The low levels of HeH₈⁹⁺ as a centred square prism

Nucleus 1 (charge 2) is at (0,0,0); nuclei 2–5 (charge 1) are at height z = 2.4, 2.8 from the z axis, at azimuths 0°, 90°, 180° and 270°; nuclei 6–9 (charge 1) are at height z = −2.4, 2.8 from the z axis, at azimuths 0°, 90°, 180° and 270°. They are held fixed. An electron in ℝ³, at distances r₁, …, r₉ from them, has H = −½Δ − 2/r₁ − 1/r₂ − … − 1/r₉ in atomic units. Which levels lie below −2.31125, and in what order?

Bounds are rounded outwards (lower ones down, upper ones up). Gaps come from the printed bounds.

The point group D₄h makes the sites within {2–9} equivalent. Its 10 symmetry sectors are named here by a function that belongs to each, about the centroid, (s) being the invariant one and φ the azimuth; (x,y) and (xz) are 2-fold. The second level of (s) is called 2(s). One s orbital on each of the 9 sites spans 2×(s), (x,y), (z), (xz), (x²−y²) and (z(x²−y²)), and the 27 p orbitals span 2×(s), 4×(x,y), 3×(z), (xy), 3×(xz), 2×(x²−y²), (xyz), 2×(z(x²−y²)), (sin 4φ) and (z sin 4φ).

The table gives the distances Rᵢⱼ and, from their unrounded values, the potential of the other charges Zⱼ and ⟨H⟩ (rounded up) in each nucleus's own 1s orbital.
site | to 1 | to 2–9 | Σ Zⱼ/Rᵢⱼ | 1s energy
1 | – | 3.69 (×8) | 2.17 | −4.16
2 | 3.69 | 3.96 (×2), 4.8, 5.6, 6.22 (×2), 7.38 | 1.89 | −2.38

By Birman–Schwinger, the levels below −(2.15)²/2 are as many as the eigenvalues above 2.15 of Σ ZᵢPᵢₙ/n, where Zᵢ is site i's charge and Pᵢₙ projects on its shell n of Sturmians (hydrogen orbitals with exponent 2.15) in the inner product of −½Δ + 2.31125. Past shell N, replacing 1/n by 0 can only lower that count, and by 1/(N+1) only raise it. The larger count is finite once 10/(N+1) < 2.15, from N = 4 on. Interval arithmetic gives these numbers of levels in each sector, and of states in all:
N | (s) | (x,y) | (z) | (xz) | (x²−y²) | others | states | time
2 | ≥0 | ≥0 | ≥0 | ≥0 | ≥0 | ≥0 | ≥0 | 20 ms
3 | ≥0 | ≥0 | ≥0 | ≥0 | ≥0 | ≥0 | ≥0 | 20 ms
4 | 1–11 | 0–10 | 0–8 | 0–7 | 0–6 | 0–13 | 1–72 | 0.1 s
6 | 1–3 | 0–2 | 0–2 | 0–1 | 0–1 | 0–1 | 1–13 | 0.1 s
8 | 2–3 | 1–2 | 1–2 | 0–1 | 0–1 | 0–1 | 5–13 | 0.3 s
12 | 2 | 1 | 1 | 1 | 1 | 0 | 8 | 2.8 s
So exactly 8 states, not counting spin, lie below −2.31125.

Moving the exponent from 2.15 until a count changes encloses each level E.
level | N=4 (0.2 s) | N=8 (0.5 s) | N=13 (4.9 s) | functions | last gap/(−E)
1(s) | [−6.49, −2.46] | [−4.49, −3.84] | [−4.24, −4.08] | 539 | 4%
2(s) | [−3.93, −1.56] | [−2.79, −2.52] | [−2.704, −2.655] | 539 | 2%
1(x,y) | [−3.93, −1.61] | [−2.687, −2.602] | [−2.6640, −2.6544] | 931 | 0.4%
1(z) | [−3.93, −1.70] | [−2.747, −2.664] | [−2.7248, −2.7153] | 523 | 0.3%
1(xz) | [−3.93, −1.33] | [−2.51, −2.26] | [−2.441, −2.411] | 910 | 1%
1(x²−y²) | [−3.93, −1.24] | [−2.46, −2.19] | [−2.377, −2.343] | 511 | 1%
Of 14 pairs of levels in different sectors, these columns order 0, 10 and 13. N = 13 proves 1(s) < 1(z) < (2(s), 1(x,y), overlapping) < 1(xz) < 1(x²−y²).

The counts are also what Lehmann's method needs. If (H−λ)(H+2.31125) is negative on the span of m independent trial functions of a sector, the top m of its counted levels lie above λ. With Ritz's upper bounds, even-tempered s, p, d and f Gaussians of that symmetry give
1(s) in [−4.169431, −4.169394] and 2(s) in [−2.682532, −2.682444] (150 functions, 51 s);
1(x,y) in [−2.66076, −2.66058] (175 functions, 230 s).
Taking the better of each pair of bounds, 1(s) < 1(z) < 2(s) < 1(x,y) < 1(xz) < 1(x²−y²).

The first excitation, to 1(z), costs between 1.44 and 1.46.

With all lengths times 0.5, N = 13 gives 1(s) in [−6.350, −6.316], 1(z) in [−4.6525, −4.6468], 2(s) in [−4.274, −4.242], 1(x,y) in [−4.4839, −4.4786], 1(xz) in [−3.816, −3.802] and 1(x²−y²) in [−3.636, −3.623]. So on the way 2(s) crosses 1(x,y).